The ground-state spin of spins 3/2 on a gyroelongated triangular cupola

All 15 sites have spin s = 3/2. H = Σ J Sᵢ·Sⱼ over 33 bonds:
J = 4 on the path 1–2–…–7, 1–6, 1–7, 1–8, 2–8, 2–9, 3–9, 3–10, 4–10, 4–11, 5–11, 5–12, 6–12
J = −1 on 1–13, 2–13, 3–14, 4–14, 5–15, 6–15, 7–8, 7–12, 8–9, 9–10, 10–11, 11–12, 13–14, 13–15, 14–15
Without diagonalizing, which total spin from 1/2 to 45/2 has the least energy E(S)? M is the total Sᶻ.

Bounds are rounded outwards (lower ones down, upper ones up). Differences and the percentage come from the printed bounds.

Lieb–Mattis fails on the loop 1–2–8–1, with its 3 antiferromagnetic bonds. A best collinear state turns 7…12 down and frustrates 1–2, 1–6, 2–3, 3–4, 4–5, 5–6, for an energy −195.75 + 2×54 = −87.75 and |M| = 9/2.

S(A) sums the spins on the sites A, and a ⊗ b → c gives the sizes of two spins and of their sum. In a coupled state Sᵢ acts as gᵢS(A) (projection theorem), with g = 1 at first. Joining A to B adds the energy K times the product S(A)·S(B), where K = Σ J gᵢgⱼ over the bonds between them:
  Align S(1,3,5) to 9/2: g = 1/3.
  Align S(2,4,6) to 9/2: g = 1/3.
  Align S(7…12) to 9: g = 1/6, inner bonds −6×1×2.25 = −13.5.
  Align S(13,14,15) to 9/2: g = 1/3, inner bonds −3×1×2.25 = −6.75.
  S(1,3,5) with S(2,4,6), 9/2 ⊗ 9/2 → 5: product (30 − 24.75 − 24.75)/2 = −9.75, K = 6×4×(1/3)×(1/3) = 8/3, energy −26; g scales by 1/2 and 1/2.
  S(1…6) with S(7…12), 5 ⊗ 9 → 4: product (20 − 30 − 90)/2 = −50, K = 12×4×(1/6)×(1/6) = 4/3, energy −200/3; g scales by (30 − 50)/20 = −1 and 2.
  S(1…12) with S(13,14,15), 4 ⊗ 9/2 → 1/2: product (0.75 − 20 − 24.75)/2 = −22, K = −6×1×(−1/6)×(1/3) = 1/3, energy −22/3.
So min E ≤ −13.5 − 6.75 − 26 − 200/3 − 22/3 = −120.25, with S = 1/2. A matrix-product state certifies E(3/2) ≤ −132.47. Any sector with a lower bound above that is out.

Split H − 12M into solvable pieces, whose minima add up to a lower bound. M′ is a piece's own M:
  −S₁·S₁₃ is least at 3/2 ⊗ 3/2 → 3: −2.25; likewise S₂·S₁₃, S₃·S₁₄, S₄·S₁₄, S₅·S₁₅ and S₆·S₁₅
  −S₇·S₈ is least at 3/2 ⊗ 3/2 → 3: −2.25; likewise S₇·S₁₂, S₈·S₉, S₉·S₁₀, S₁₀·S₁₁ and S₁₁·S₁₂
  −S₁₃·S₁₄ is least at 3/2 ⊗ 3/2 → 3: −2.25; likewise S₁₃·S₁₅ and S₁₄·S₁₅
  2 S(1,2,8)² − 6M′ is least at spin 1/2: 2×0.75 − 6×(1/2) = −1.5; likewise S(3,4,10)² and S(5,6,12)²
  2 S(1,6,7)² − 6M′ is least at spin 1/2: 2×0.75 − 6×(1/2) = −1.5; likewise S(2,3,9)² and S(4,5,11)²
The pieces' fields total 2×6 = 12 on 1…6; 6 on 7…12; 0 on 13, 14, 15. The field missing on single spins costs at most 6×6×(3/2) + 3×12×(3/2) = 108. Subtract the squares' s(s+1) terms, 135. The sum is −6×2.25 − 6×2.25 − 3×2.25 − 3×1.5 − 3×1.5 − 108 − 135 = −285.75, so at M = S, E(S) ≥ −285.75 + 12S. That reaches −132.47 at S ≈ 12.77, and excludes S ≥ 27/2.

A moment bound minimizes ⟨H⟩ requiring only ⟨O†O⟩ ≥ 0 for spin polynomials O of a given degree, and that S² acts as S(S+1) in the moments used. Optimality adds two facts about a sector's lowest state: ⟨[H, Sᵢ·Sⱼ×Sₖ]⟩ = 0, and ⟨[O, [H, O]]⟩ ≥ 0 for O = Σ c Sᵢ·Sⱼ. Certified bounds on E(S) (costs are for S = 3/2), with a dash where one wasn't run:
S | multiplets | degree 1 (22 moments, <0.1 s) ≥ | degree 2 (996, 2 s) ≥ | + optimality (996, 3 s) ≥ | trial ≤
1/2 | 4,833,010 | −180.69 | −136.98 | −135.85 | −131.84
3/2 | 8,976,188 | −180.29 | −137.78 | −136.50 | −132.47
5/2 | 1.2×10⁷ | −179.62 | −137.30 | −135.99 | −131.77
7/2 | 1.3×10⁷ | −178.69 | −136.52 | −135.21 | −130.78
9/2 | 1.3×10⁷ | −177.49 | −135.46 | −134.16 | −129.46
11/2 | 1.2×10⁷ | −176.02 | −134.14 | −132.84 | −128.04
13/2 | 1.0×10⁷ | −174.29 | −132.55 | −131.27 | –
15/2 | 7,884,800 | −172.29 | −130.67 | – | –
17/2 | 5,698,395 | −170.02 | −128.46 | – | –
19/2 | 3,832,570 | −167.49 | −125.66 | – | –
21/2 | 2,397,395 | −164.69 | −121.49 | – | –
23/2 | 1,392,144 | −161.62 | −115.38 | – | –
25/2 | 748,111 | −158.29 | −107.04 | – | –
The spins not listed are already excluded.

Degree 1 removes none; degree 2 removes S = 15/2 to 25/2; optimality removes S = 13/2. E(3/2) is enclosed to 4.03 (3.0% of 132.47). The bounds don't decide among S = 1/2 to 11/2. The trial energy for S = 1/2 is 0.63 above that for 3/2, and E(1/2) is enclosed to 4.01.

Uncertified mean ⟨Sᶻᵢ⟩ at M = S = 3/2 in the last relaxation (trial state in brackets): 0.40 (0.45) on {1…6}, −0.67 (−0.75) on {7,9,11}, −0.66 (−0.74) on {8,10,12}, 1.04 (1.08) on {13,14,15}. Over all sites they add up to M, apart from rounding.